An organic radical with 9 nuclei, in a field

An electron spin 1/2 has H = 60 Sᶻ + Σ A S·I (model values, MHz) with 2 × ¹H (I = 1/2, A = 30), 1 × ¹H (I = 1/2, A = −6), 4 × ¹⁹F (I = 1/2, A = −8) and 2 × ¹³C (I = 1/2, A = −15). Bound the lowest energy E at M = Sᶻ + Σ Iᶻ = −3, 0 and 1.

Bounds are rounded outwards (lower ones down, upper ones up), and the pieces' minima and the coefficients in Hψ/ψ are rounded down. Gains and percentages come from the printed bounds.

A star of bonds has no sign problem, so by Perron–Frobenius each group's total spin K is maximal in the lowest state, K = (1, 1/2, 2, 1). Give each a piece A S·K + βSᶻ − μm, with m = Sᶻ + Kᶻ. These sum to H − μM if Σβ = 60 + 3μ, and then E ≥ μM + the sum of their minima. Their lower Breit–Rabi levels are −A/4 − μm − ½√(A²(K+½)² + 2Aβm + β²), or AK/2 ± β/2 − μm in the stretched states m = ±(K+½). With μ = 0, β = (60, 0, 0, 0) gives E ≥ −50.585 − 1.500 − 8.000 − 7.500 = −67.585 at every M.

Barta's bound is E ≥ min Hψ/ψ for any ψ > 0, with the off-diagonal elements made negative. View a group as 2K qubits with n up, and take ψ = Π zⁿ. To the diagonal energy, flip-flops add −Σ|A|z(2K − n)/2 with the electron up, and −Σ|A|n/(2z) with it down.

M = −3. The basis state Sᶻ = −1/2, Kᶻ = (1, −1/2, −2, −1) gives E ≤ −(60 + 30×1 + 6×1/2 + 8×2 + 15×1)/2 = −62. With μ = −13 the minima are:
  A = 30, β = 84.1, at m = 1/2: −7.5 + 6.5 − ½√(45² + 2523 + 84.1²) ≥ −54.900
  A = −6, β = −15.4, at m = −1 (stretched): −1.5 + 7.7 − 13 ≥ −6.800
  A = −8, β = −25.2, at m = −5/2 (stretched): −8 + 12.6 − 32.5 ≥ −27.900
  A = −15, β = −22.5, at m = −3/2 (stretched): −7.5 + 11.25 − 19.5 ≥ −15.750
So E ≥ −54.900 − 6.800 − 27.900 − 15.750 + 39 = −66.35. With z = (3.04, 0.131, 0.167, 0.273), Hψ/ψ is at least:
  electron up, Σn = 1: −66.36 + 60.6n₁ − 2.607n₂ − 3.332n₃ − 5.453n₄, least at (0, 0, 0, 1): −71.813
  electron down, Σn = 2: −32 − 19.935n₁ − 19.901n₂ − 19.953n₃ − 19.973n₄, least at (0, 0, 0, 2): −71.946
So E ≥ −71.946 by Barta. Diagonalizing 13 states certifies [−66.3248, −66.3247], with ⟨Kᶻ⟩ ≈ (0.94, −0.50, −1.99, −0.99).

M = 0. The basis state Sᶻ = −1/2, Kᶻ = (1, 1/2, 0, −1) gives E ≤ −(60 + 30×1 − 6×1/2 + 15×1)/2 = −51. With μ = 2.2 the minima are:
  A = 30, β = 34, at m = 1/2: −7.5 − 1.1 − ½√(45² + 1020 + 34²) ≥ −41.008
  A = −6, β = 7, at m = 0: 1.5 − ½√(6² + 7²) ≥ −3.110
  A = −8, β = 17, at m = −1/2: 2 + 1.1 − ½√(20² + 136 + 17²) ≥ −11.262
  A = −15, β = 8.6, at m = −3/2 (stretched): −7.5 − 4.3 + 3.3 ≥ −8.500
So E ≥ −41.008 − 3.110 − 11.262 − 8.500 = −63.88. With z = (1.97, 2.18, 1.89, 1.33), Hψ/ψ is at least:
  electron up, Σn = 4: −83.83 + 44.55n₁ + 3.54n₂ + 3.56n₃ + 2.475n₄, least at (0, 1, 1, 2): −71.78
  electron down, Σn = 5: −32 − 22.615n₁ + 1.623n₂ + 1.883n₃ + 1.86n₄, least at (2, 1, 0, 2): −71.887
So E ≥ −71.887 by Barta. Diagonalizing 34 states certifies [−58.052, −58.051], with ⟨Kᶻ⟩ ≈ (0.88, 0.34, −0.03, −0.78).

M = 1. The basis state Sᶻ = −1/2, Kᶻ = (1, 1/2, 1, −1) gives E ≤ −(60 + 30×1 − 6×1/2 − 8×1 + 15×1)/2 = −47. With μ = 3 the minima are:
  A = 30, β = 28, at m = 1/2: −7.5 − 1.5 − ½√(45² + 840 + 28²) ≥ −39.204
  A = −6, β = 6, at m = 0: 1.5 − ½√(6² + 6²) ≥ −2.743
  A = −8, β = 22, at m = 1/2: 2 − 1.5 − ½√(20² − 176 + 22²) ≥ −12.805
  A = −15, β = 13, at m = −3/2 (stretched): −7.5 − 6.5 + 4.5 ≥ −9.500
So E ≥ −39.204 − 2.743 − 12.805 − 9.500 + 3 = −61.252. With z = (1.8, 3, 2.5, 1.5), Hψ/ψ is at least:
  electron up, Σn = 5: −93.5 + 42n₁ + 6n₂ + 6n₃ + 3.75n₄, least at (0, 1, 2, 2): −68
  electron down, Σn = 6: −32 − 23.334n₁ + 2n₂ + 2.4n₃ + 2.5n₄, least at (2, 1, 3, 0): −69.468
So E ≥ −69.468 by Barta. Diagonalizing 31 states certifies [−54.684, −54.683], with ⟨Kᶻ⟩ ≈ (0.86, 0.41, 0.81, −0.68).

Each bound's distance from the upper end of E's enclosure, relative to that end's gain below the basis state. The last two bounds optimize a log ψ that is quadratic in the n's:
M | gain | pieces | Barta | quadratic, lower | quadratic, upper
−3 | 4.3247 | 0.59% | 130% | −66.3248 (<0.01%) | −66.3247 (<0.01%)
0 | 7.051 | 83% | 196% | −59.34 (18%) | −57.999 (0.74%)
1 | 7.683 | 86% | 192% | −55.93 (16%) | −54.614 (0.90%)